Three electrons on a sphere around a monopole

Three electrons move on a continuous sphere of radius R = 3 bohr, pierced evenly by five flux quanta (all Landau levels, no Zeeman term). In units of R and ħ²/mR², and with kinetic momenta π, H = Σ½πᵢ² + ΣV over three pairs, with V = 3/r along the chord r. E is the lowest level with S = 3/2, L = 9/2.

Bounds are rounded outwards (lower ones down, upper ones up). Gaps come from the printed numbers.

Shells l = 5/2, 7/2, 9/2, 11/2, … have energies 1.25, 4.75, 9.25, 14.75, … This symmetry first occurs in the configuration (5/2)³, and has 1, 2, 3, 3, 1, 6, 2, … multiplets at kinetic energies 3.75, 7.25, 10.75, 11.75, 14.25, 15.25, 17.25, … So r ≤ 2 gives E ≥ 3.75 + 3 × 1.5 = 8.25.

In Legendre polynomials 1/r = ΣPₖ and r = 4/3 − (4/5)P₁ − (4/21)P₂ − (4/45)P₃ − (4/77)P₄ − … By exchange symmetry and angular momentum J, that state and the first of some other symmetries have these numbers of pairs.
pair | J | ⟨1/r⟩ = ⟨P₀⟩ + ⟨P₁⟩ + … | ⟨r⟩ | S = 3/2, L = 9/2 | S = 1/2, L = 9/2 | S = 1/2, L = 11/2 | S = 3/2, L = 5/2
(5/2)², antisymmetric | 0 | 1 − 5/7 + 5/14 − 5/42 + 1/42 + … = 6/11 | 24/13 | 0 | 0 | 0 | 2/3
(5/2)², antisymmetric | 2 | 1 − 23/49 + 1/28 + 29/588 − 1/84 + … = 325/539 | 1700/1001 | 9/14 | 33/28 | 0 | 5/6
(5/2)², antisymmetric | 4 | 1 + 5/49 − 5/28 − 95/1764 − 1/252 + … = 4199/4851 | 1292/1001 | 33/14 | 9/28 | 3/2 | 3/2
(5/2)², symmetric | 3 | 1 − 11/49 − 29/196 + 79/1764 + 19/1764 + … = 1105/1617 | 1.5366 | 0 | 5/12 | 13/18 | 0
(5/2)², symmetric | 5 | 1 + 25/49 + 25/196 + 25/1764 + 1/1764 + … = 4199/2541 | 0.89959 | 0 | 13/12 | 7/9 | 0
For S = 3/2, L = 9/2, first order is 3.75 + 3 × (0.3876 + 2.0403), so E ≤ 11.034. Bazley's V ≥ Π(ΠV⁻¹Π)⁻¹Π, with Π projecting on this configuration, puts 1/⟨r⟩ for ⟨1/r⟩, giving 3.75 + 3 × (0.3785 + 1.8262) ≈ 10.364, but the untouched levels start at 7.25, so only that much is proved.

Projecting V + c on all products under a kinetic cut leaves the others above cut − 3c. For example 1/(V + 14) ≈ 0.0600 − 0.00795P₁ − 0.00602P₂ − 0.00477P₃ − … Against Rayleigh–Ritz there, relative to the Coulomb shift 6.89:
cut | multiplets | c | lower | upper | gap | time
10.75 | 3 | 0 | 10.511 | 10.720 | 3.0% | 20 ms
15.25 | 10 | 1.5 | 10.613 | 10.668 | 0.80% | 30 ms
19.75 | 22 | 3 | 10.629 | 10.653 | 0.35% | 70 ms
27.25 | 46 | 5.5 | 10.6380 | 10.6465 | 0.12% | 0.12 s
37.25 | 93 | 8.8 | 10.6405 | 10.6454 | 0.071% | 0.47 s
52.75 | 194 | 14 | 10.6423 | 10.6444 | 0.030% | 2.5 s
At the last cut c = 0 would give 10.6397. Altogether 10.6423 ≤ E ≤ 10.6444. In the trial state's main configurations, the projected (and trial) state has weight 0.925 (0.924) in (5/2)³, 0.068 (0.068) in (5/2)²(7/2), 0.004 (0.004) in (5/2)(7/2)², 0.001 (0.001) in (5/2)²(9/2) and 0.001 (0.001) in (5/2)(7/2)(9/2), and its pairs average P₁ ≈ −0.145 (−0.145), P₂ ≈ −0.129 (−0.129) and P₃ ≈ −0.005 (−0.005).

The same method encloses those other symmetries' lowest levels.
symmetry | first in | first order | lowest level | against E
S = 1/2, L = 9/2 | (5/2)³ | 3.75 + 3 × (0.7106 + 0.2782 + 0.2847 + 1.7902) ≈ 12.941 | [11.393, 11.436] | 0.7486 to 0.7937 above
S = 1/2, L = 11/2 | (5/2)³ | 3.75 + 3 × (1.2984 + 0.4935 + 1.2853) ≈ 12.982 | [11.506, 11.533] | 0.8616 to 0.8907 above
S = 3/2, L = 5/2 | (5/2)³ | 3.75 + 3 × (0.3636 + 0.5025 + 1.2984) ≈ 10.244 | [10.0480, 10.0507] | 0.5916 to 0.5964 below